Carrying a lower bound's operators from one molecule to another: 6 electrons in 5 orbitals of the anion F[C-]1OS1 with its C–O bond stretched to 1.80 Å

The anion CFOS⁻ (SMILES F[C-]1OS1), with its C–O bond stretched from 1.40 to 1.80 Å. Bond lengths in Å: C–S 1.79. We keep 6 electrons in 5 localized RHF/6-31G orbitals, and freeze the other 34. Filled in the mean field: 1 = σ(C–S), 2 = σ(C–O), 3 = sp(C). Empty: 4 = σ*(C–O), 5 = σ*(C–S).

Let a_p and b_p remove an up and a down electron from orbital p, and E_pq = a_p†a_q + b_p†b_q. Then H = Σ h_pq E_pq + ½ Σ (pq|rs) (E_pq E_rs − δ_qr E_ps) is defined by these rounded integrals, with h_pq = h_qp and (pq|rs) = (qp|rs) = (rs|pq). Any others are set to zero. That can drop small repulsion integrals, apart from their mean field, which we add to h. With that and the rounding, this H is only a model of the active space. Energies are in millihartree.
h11 = −2449, h22 = −2248, h33 = −2375, h44 = −2114, h55 = −1841, h12 = −114, h13 = −205, h14 = −70, h15 = −322, h23 = −101, h24 = −152, h25 = −18, h34 = −104, h35 = −48, h45 = −26
(11|11) = 567, (11|22) = 322, (11|33) = 392, (11|44) = 410, (11|55) = 501, (22|22) = 647, (22|33) = 325, (22|44) = 464, (22|55) = 320, (33|33) = 663, (33|44) = 514, (33|55) = 436, (44|44) = 564, (44|55) = 437, (55|55) = 497
(12|12) = 6, (13|13) = 24, (14|14) = 18, (15|15) = 132, (23|23) = 16, (24|24) = 121, (25|25) = 6, (34|34) = 75, (35|35) = 45, (45|45) = 23
(11|12) = 5, (11|13) = 36, (11|14) = 14, (11|15) = 26, (11|24) = 51, (11|25) = 3, (11|34) = 4, (11|35) = 49, (11|45) = 13, (22|12) = 13, (22|13) = 6, (22|14) = 23, (22|15) = 32, (22|23) = 15, (22|24) = −121, (22|25) = 20, (22|34) = 56, (22|35) = 3, (22|45) = 11, (33|12) = −6, (33|13) = 8, (33|14) = 3, (33|15) = 133, (33|23) = 4, (33|24) = 105, (33|25) = −9, (33|34) = −7, (33|35) = −34, (33|45) = −3, (44|12) = 6, (44|13) = 21, (44|14) = 17, (44|15) = 118, (44|23) = 13, (44|24) = 46, (44|25) = 7, (44|34) = 22, (44|35) = 2, (44|45) = 10, (55|12) = 3, (55|13) = 25, (55|14) = 11, (55|15) = 65, (55|23) = 2, (55|24) = 65, (55|34) = 2, (55|35) = 29, (55|45) = 9
(12|14) = 8, (12|15) = −2, (12|23) = 3, (12|25) = 4, (12|34) = 8, (12|45) = 9, (13|15) = 19, (13|23) = −5, (13|24) = 6, (13|34) = −5, (13|35) = 28, (14|15) = 4, (14|23) = 7, (14|25) = 8, (14|34) = 17, (14|45) = 19, (15|24) = 47, (15|25) = −3, (15|34) = −5, (15|35) = −4, (23|24) = 9, (23|25) = 3, (23|34) = 31, (23|35) = −8, (23|45) = 6, (24|25) = −7, (24|34) = −7, (24|35) = −3, (24|45) = 3, (25|34) = 8, (25|45) = 9, (34|35) = −6, (34|45) = 15

E₀ is the lowest energy of this finite-basis H for 6 electrons with total spin 0. ⟨H⟩ is linear in the moments γ_pq = ⟨E_pq⟩ and Γ(pq|rs) = ⟨E_pq E_rs⟩ − δ_qr γ_ps, the spin-free one- and two-electron reduced density matrices (RDMs). As H is real, we can take the state to be real, with γ_pq = γ_qp and Γ(pq|rs) = Γ(rs|pq) = Γ(qp|sr). Minimizing ⟨H⟩ over all values of the moments that meet a chosen set of necessary conditions is a semidefinite program, and gives a lower bound (the variational 2-RDM method, or bootstrap).

Our operators are the excitations E_pq, the triplet excitations M_pq = √6 b_p†a_q, the singlet pairs S_pq = b_q a_p + b_p a_q, the triplet pairs T_pq = √6 a_q a_p, the hole pairs S† and T†, and c_p = √2 a_p and c†. The square roots only clear fractions. Averaging a state over all directions of its spin leaves γ and Γ unchanged, so we always do so, for trial states too. Then γ and Γ determine the averages of our operators' products. Normal ordering gives
⟨E_pq†E_rs⟩ = δ_pr γ_qs + Γ(qp|rs)
⟨M_pq†M_rs⟩ = 3δ_pr γ_qs − Γ(qp|rs) − 2Γ(qs|rp)

The N-representability conditions that we impose are:
- Sum rules, two for the number of electrons and one for the total spin: Σ γ_pp = 6, Σ_r Γ(pq|rr) = 5γ_pq and Σ_r Γ(pr|rq) = −γ_pq.
- Box bounds: 0 ≤ γ_pp ≤ 2, 0 ≤ Γ(pp|qq) ≤ 4, and any other γ is within ±1 and Γ within ±2.
- ⟨A†A⟩ ≥ 0 for each single operator A above.
- The square O†O has ⟨O†O⟩ ≥ 0 for every real combination O of the operators in a chosen basis, so that their moment matrix ⟨A†B⟩ is positive semidefinite. It has a block for each type of operator, and the constant 1 counts as type E. Complete blocks give the P (S, T), Q (S†, T†) and G (E, M) conditions.

This H is small enough to diagonalize, so we do that first. To make a trial state, we take the main kets of the exact lowest state, and optimize and round their amplitudes. This trial state, which we don't normalize, gives an upper bound. In its kets, pq creates the singlet pair a_p†b_q† + a_q†b_p†, and pp creates a_p†b_p†.
ψ = 200|11 22 33⟩ − 23|11 33 44⟩ − 21|22 33 55⟩ − 16|11 22 44⟩ − 8|11 22 55⟩ + 8|11 24 33⟩ − 5|11 23 44⟩ − 5|15 24 33⟩ − 4|13 22 55⟩ − 3|11 25 34⟩ + 2|11 22 35⟩ + 2|11 22 45⟩ + 2|11 33 45⟩ − 2|12 33 44⟩ + 2|12 33 45⟩ − 2|12 33 55⟩ + 2|13 22 44⟩ + 2|15 33 44⟩ − 2|22 33 44⟩ + 2|22 44 55⟩ + 2|33 44 55⟩ − |11 24 55⟩ − |11 35 44⟩ + |11 44 55⟩ − |14 22 33⟩ + |15 22 34⟩
Its energy is U ≈ −8245.832, and its correlation energy, counted from its first ket, is 43. The orbitals hold 1.97, 1.96, 1.98, 0.05 and 0.03 electrons, each rounded separately. By the gap we mean U minus the lower bound, and by a gain or loss a rise or fall of the lower bound. We also solve with complete blocks beforehand, and use that bound and E₀ to judge our progress and decide when to stop.

We start from the 77 operators that come nearest to annihilating ψ, and add 3 by a quick search that, after each solve, takes the candidate with the highest estimated gain per operator. That gives this basis:
Block E: all but the constant, E11, E22, E33, E41, E42, E43, E52 and E53
Block M: all but M41, M42, M43, M51 and M52
Block S: all but S11, S12, S13, S22, S23 and S33
Block S†: all but S45† and S55†
Block T: all but T12, T13 and T23
Block T†: all but T45†
Block c: c4, c5
Block c†: c1†, c2†, c3†
The bound is then −8397.2.

At each step we look for single operators or small groups that would rule out the current minimizer, and shortlist them, mainly by cheap estimates that use ψ. We try each candidate by solving again, and keep the one that raises the bound most per operator. Those that we show or work through are picked afterwards: the winner, and a sample that favours large gains and violations. Choices are made before rounding, and ties or very near ties are broken arbitrarily. Gains, losses and computed bounds follow from the rounded gaps, so a very small gain or loss shows as zero. Moments, matrix entries, weights and other diagnostics are each rounded from unrounded values, so they can disagree in the last digits, or show as zero when small. Numbers are computed in floating point unless they are called proved. Proved bounds are rounded outwards, and the windows between them come from the printed numbers, as do percentages. By the minimizer we mean the optimal moments, taken near their analytic centre if they aren't unique.

In tables, O combines the new operators, and perhaps some already in the basis, so that its square has a negative average at the minimizer.

Steps 1 to 9, showing only what we keep:
step | gap | add | O | ⟨O†O⟩ | in ψ | gain
1 | 151.4 | M52 | M25 − 0.6 M52 | −5.2 | 2.1 | 98.4
2 | 53.0 | E42 | E35 − 0.3 E42 | −0.16 | 0.16 | 14.6
3 | 38.4 | S55† | S11† + 0.2 S55† | −0.19 | 0.037 | 16.0
4 | 22.36 | S45† | S12† + 0.3 S45† | −0.16 | 0.13 | 10.66
5 | 11.70 | E43 | E25 + 0.9 E34 + 0.2 E43 − 0.1 E51 | −0.037 | 0.037 | 2.09
6 | 9.61 | E22 | E24 + 0.1 E42 + 0.08 E51 − 0.07 E22 | −0.012 | 0.0089 | 1.98
7 | 7.63 | E33 | E15 − 0.3 E22 + 0.3 E33 + 0.1 E51 + 0.05 E42 | −0.012 | 0.0065 | 1.20
8 | 6.43 | E53 | E35 − 0.6 E24 − 0.1 E42 + 0.1 E53 − 0.07 E51 | −0.011 | 0.0087 | 0.98
9 | 5.45 | S11 | S55 + 0.1 S11 | −0.028 | 0.011 | 0.68

With 9 operators added, the gap is 4.77. We stop here, and accept this gap against the 2.580 that complete blocks would leave. We try removing each operator in turn, and drop 28 that add little. We keep these, with a gap of 5.15:
Complete blocks: S†
Block E: all but the constant, E11, E13, E41, E52 and E54
Block M: all but M14, M15, M21, M25, M33, M41, M42, M43, M51, M52 and M54
Block S: S11, S24, S44, S55
Block T†: all but T12† and T45†

The dual solution is a certificate: it writes ⟨H⟩ as the bound plus nonnegative terms, such as weighted squares. A term's slack is its value in ψ, so the slacks add up to the gap and show where the bound, or ψ, falls short. In a tight certificate, an operator's square can therefore have a large weight only if the operator nearly annihilates ψ. A certificate's split into squares isn't unique, so squares that we quote in different places can come from different splits.

The sum-of-squares certificate for the conditions that we chose, rounded to rational numbers and verified in exact arithmetic, proves E₀ ≥ −8250.98. These are some of its main squares:
weight | operator | slack
281 | E15 + 0.15 E24 + 0.12 E51 − 0.12 E35 + … | 0.7
170 | E24 + 0.13 E55 − 0.13 E22 + 0.12 E42 + … | 0.5
154 | S22† − 0.37 S24† + 0.12 S33† + 0.12 S44† + … | 0.1
141 | S33† + 0.47 S13† + 0.18 S24† + 0.17 S15† + … | 0.4
To see why E15 and E51 go together, note that E15|22 33 55⟩ = E51|11 22 33⟩. These kets have amplitudes −21 and 200 in ψ, so they cancel in E15 + 0.1 E51. Its square averages to 0.0087 in ψ, against 0.030 for E15 alone.
Note that E24|11 33 44⟩ = E42|11 22 33⟩. These kets have amplitudes −23 and 200 in ψ, so they cancel in E24 + 0.12 E42. Its square averages to 0.016 in ψ, against 0.041 for E24 alone.
Note that S22†|11 33 44⟩ = S44†|11 22 33⟩. These kets have amplitudes −23 and 200 in ψ, so they cancel in S22† + 0.12 S44†. Its square averages to 0.0018 in ψ, against 0.053 for S22† alone.

With the trial state, we have proved −8250.98 ≤ E₀ ≤ −8245.83, a window of 5.15, or 12% of ψ's correlation energy. Our earlier diagonalization gave E₀ ≈ −8246.21, so the lower bound is off by 4.77 and the upper by 0.38.

The next molecule: The molecule C₃H₉N (SMILES CCNC, with its heavy atoms numbered from the left), with its C2–N bond stretched from 1.45 to 2.05 Å. Bond lengths in Å: N–H10 1.02. We keep 6 electrons in 5 localized RHF/6-31G orbitals, and freeze the other 28. Filled in the mean field: 1 = σ(C2–N), 2 = σ(N–H10), 3 = sp(N). Empty: 4 = σ*(N–H10), 5 = σ*(C2–N). We choose molecules whose active orbitals, when localized, have the same pattern of σ and π bonds, if any. We number each one's orbitals to match the last as well as we can, by their integrals and mean-field density, and carry each operator over by those numbers. H now has these integrals:
h11 = −2724, h22 = −3388, h33 = −3100, h44 = −2315, h55 = −2232, h12 = −140, h13 = −118, h14 = −3, h15 = 622, h23 = −185, h24 = −476, h25 = 18, h34 = −30, h35 = 30, h45 = −17
(11|11) = 541, (11|22) = 428, (11|33) = 460, (11|44) = 402, (11|55) = 516, (22|22) = 760, (22|33) = 518, (22|44) = 679, (22|55) = 398, (33|33) = 746, (33|44) = 500, (33|55) = 434, (44|44) = 665, (44|55) = 377, (55|55) = 548
(12|12) = 26, (13|13) = 32, (14|14) = 18, (15|15) = 169, (23|23) = 34, (24|24) = 172, (25|25) = 22, (34|34) = 31, (35|35) = 28, (45|45) = 16
(11|12) = 33, (11|13) = 27, (11|14) = −2, (11|15) = −53, (11|24) = 93, (11|25) = −26, (11|34) = −13, (11|35) = −25, (22|12) = 10, (22|13) = −13, (22|14) = 26, (22|15) = −147, (22|23) = 17, (22|24) = 51, (22|25) = 5, (22|34) = 34, (22|35) = 14, (33|13) = 21, (33|14) = −19, (33|15) = −163, (33|23) = 40, (33|24) = 138, (33|25) = 11, (33|35) = −8, (33|45) = 28, (44|13) = −5, (44|14) = 21, (44|15) = −138, (44|23) = 10, (44|24) = 16, (44|25) = 8, (44|34) = 27, (44|35) = 8, (44|45) = 4, (55|12) = 22, (55|13) = 19, (55|14) = −6, (55|23) = 5, (55|24) = 92, (55|25) = −20, (55|34) = −9, (55|35) = −21, (55|45) = 3
(12|13) = 6, (12|14) = 13, (12|15) = −11, (12|23) = −7, (12|24) = 17, (12|25) = −23, (12|34) = −4, (12|35) = −8, (12|45) = −15, (13|14) = −2, (13|15) = −6, (13|23) = −2, (13|24) = 2, (13|25) = −8, (13|34) = −9, (13|35) = −28, (14|15) = −3, (14|23) = −2, (14|24) = −13, (14|25) = −13, (14|34) = 5, (14|45) = −16, (15|23) = −6, (15|24) = −60, (15|34) = 2, (15|45) = −8, (23|24) = 15, (23|25) = 7, (23|34) = 24, (23|35) = 4, (23|45) = 3, (24|25) = −7, (24|34) = −9, (24|45) = 11, (25|34) = 4, (25|35) = 10, (25|45) = 15, (34|35) = 9, (34|45) = −2, (35|45) = 3

As before, we first diagonalize H, solve with complete blocks, and make a trial state:
ψ = 500|11 22 33⟩ − 104|22 33 55⟩ − 45|11 33 44⟩ − 12|13 22 55⟩ − 11|11 22 55⟩ + 10|15 22 33⟩ + 10|33 44 55⟩ − 9|11 22 44⟩ + 8|15 24 33⟩ − 7|11 23 44⟩ − 7|12 33 45⟩ − 6|11 22 35⟩ − 6|12 33 44⟩ − 5|11 33 55⟩ − 5|12 33 55⟩ − 4|11 22 45⟩ − 4|22 33 44⟩ + 4|22 33 45⟩ + 2|11 23 55⟩ − 2|11 25 34⟩ + 2|11 33 45⟩ + 2|22 44 55⟩ + 2|23 44 55⟩ − |15 22 34⟩
Its energy is U ≈ −10995.642, and its correlation energy, counted from its first ket, is 59. The orbitals hold 1.91, 1.98, 2.00, 0.02 and 0.09 electrons.

With the same 61 operators, the bound is −11006.92 and the gap is 11.28. This is what removing some of them would lose, for the last H and for this one:
operator | loss before | loss now
E15 | 28.5 | 66.1
E31 | 0.21 | 0.22
E43 | 1.42 | 0.69
E53 | 1.36 | 0.46
M22 | 0.91 | 0.20
S44 | 30.1 | 15.34
S45† | 34.8 | 53.8
S55† | 25.2 | 55.1

Step 1. The gap is 11.28. We try 31 candidates, and show 9.
Slack in each block or other part of the certificate, leaving out any that rounds to zero: single operators 0.5, E 5.5, M 0.6, S 0.3, S† 3.8, T† 0.6.
Terms with most slack, taking at most one from each block: the square of E15 − 0.76 E44 + 0.39 E55 − 0.38 E22 + … with weight 116 has 3.3; the square of S12† − 0.82 S33† − 0.81 S22† − 0.47 S11† + … with weight 49 has 1.9.
(a) The minimizer has Γ(15|45) = 0.09 (0.00 in ψ; coefficient −16 in ⟨H⟩) and Γ(44|55) = 0.06 (0.00 in ψ). For A = M54 and B = M15,
⟨A†A⟩ = 3γ44 − 2Γ(44|55) − Γ(45|54) = 0
⟨A†B⟩ = −3Γ(15|45) = −0.27, ⟨B†B⟩ = 3γ55 − 2Γ(11|55) − Γ(15|51) = 0.32
So O = A + 0.6B has ⟨O†O⟩ = −0.21, against 0.14 in ψ.
Adding M15 and M54 gains 0.82, and separately they gain 0.10 and 0.50.
(b) The minimizer has γ34 = 0.0353 (0.00 in ψ; coefficient −60 in ⟨H⟩), γ44 = 0.0375 (0.021 in ψ), γ22 = 1.9711, Γ(22|22) = 1.966, Γ(22|34) = 0.0704, Γ(22|44) = 0.0222, Γ(34|43) = −0.024, Γ(34|44) = −0.0083 and Γ(44|44) = 0.0100. For O = E44 + 0.82 E22 + 0.6 E34 − 1.7,
⟨O†O⟩ = [γ44 + Γ(44|44)] + 0.6724[γ22 + Γ(22|22)] + 0.36[γ44 + Γ(34|43)] + 2.89 + 1.64Γ(22|44) + 1.2Γ(34|44) − 3.4γ44 + 0.984Γ(22|34) − 2.788γ22 − 2.04γ34 = 5.5897 (diagonal) − 5.5992 (cross terms) = −0.0095, against 0.0078 in ψ.
Adding the constant gains 4.07.
Gains from other candidates: E11 → 4.07; E52 → 0.36; M14 → 0.36; M42 → 0.39; S14 → 0.35; S22 → 1.11; T45† → 0.29.
We keep the constant.

Step 2. The gap is 7.21. We try 32 candidates, and show 6.
Terms with most slack: the square of S25† − 0.72 S11† − 0.72 S22† − 0.56 S33† + … with weight 44 has 1.2; the square of E24 − 0.64 E44 − 0.57 E22 + 1.22 + … with weight 196 has 0.9.
The off-diagonal moments that lower the minimizer's energy most, relative to ψ, are Γ(14|22) = −0.11 (0.00 in ψ; coefficient 52 in ⟨H⟩), Γ(24|24) = −0.212 (−0.178 in ψ; coefficient 172 in ⟨H⟩) and Γ(24|33) = −0.013 (0.003 in ψ; coefficient 276 in ⟨H⟩).
add | O | ⟨O†O⟩ | in ψ | gain
E41 | E14 − 0.7 E25 − 0.2 E45 + 0.07 E41 + 0.04 E22 | −0.0037 | 0.018 | 0.68
M14 | M11 − 0.7 M44 − 0.6 M14 − 0.2 M45 | −0.022 | 0.027 | 0.18
M15, M42, M51 | M24 − 0.9 M15 + 0.2 M51 − 0.1 M42 | −0.12 | 0.006 | 1.73
M54 | M54 − 0.8 M35 | −0.037 | 0.058 | 0.20
S14 | S14 − 0.9 S55 − 0.2 S11 | −0.091 | 0.024 | 0.14
T45† | T15† + 0.4 T24† − 0.04 T45† | −0.0056 | 0.013 | 0.19
We keep E41, which moves an electron from σ(C2–N) to σ*(N–H10).

Steps 3 and 4, showing only what we keep:
step | gap | add | O | ⟨O†O⟩ | in ψ | gain
3 | 6.53 | M15, M42, M51 | M24 − 0.9 M15 + 0.2 M51 − 0.1 M42 | −0.12 | 0.006 | 1.78
4 | 4.75 | E54 | E15 − E54 + 0.3 E12 + 0.2 E51 | −0.027 | 0.022 | 0.68

With 6 operators added, the gap is 4.07. We stop here, and accept this gap against the 2.388 that complete blocks would leave. We try removing each operator in turn, and drop 10 that add little. We keep these, with a gap of 4.36:
Complete blocks: S†
Block E: all but E11, E13 and E52
Block M: M11, M15, M22, M23, M24, M31, M32, M42, M44, M51, M53, M55
Block S: S11, S44, S55
Block T†: T14†, T15†, T24†, T25†

The sum-of-squares certificate for the conditions that we chose, rounded to rational numbers and verified in exact arithmetic, proves E₀ ≥ −11000.01. These are some of its main squares:
weight | operator | slack
451 | E24 − 0.15 E15 + 0.11 E42 + 0.1 + … | 0.34
238 | E44 + 0.98 E22 − 0.35 E15 − 2.55 + … | 0.58
194 | E15 + 0.21 E51 − 0.16 E33 + 0.27 + … | 0.28
27 | M15 − 0.46 M55 + 0.46 M32 − 0.3 M31 + … | 0.11
Note that E24|11 33 44⟩ = E42|11 22 33⟩. These kets have amplitudes −45 and 500 in ψ, so they cancel in E24 + 0.09 E42. Its square averages to 0.0048 in ψ, against 0.021 for E24 alone.

With the trial state, we have proved −11000.01 ≤ E₀ ≤ −10995.64, a window of 4.37, or 7.4% of ψ's correlation energy. Our earlier diagonalization gave E₀ ≈ −10995.96, so the lower bound is off by 4.05 and the upper by 0.32.

Here is a summary, with the gap that each H has if we give it the final basis, or complete blocks:
molecule | gap at first | added | dropped | kept | gap then | with the final basis | with complete blocks
1 | 151.4 | 9 | 28 | 61 | 5.15 | 6.21 | 2.580
2 | 11.28 | 6 | 10 | 57 | 4.36 | 4.36 | 2.388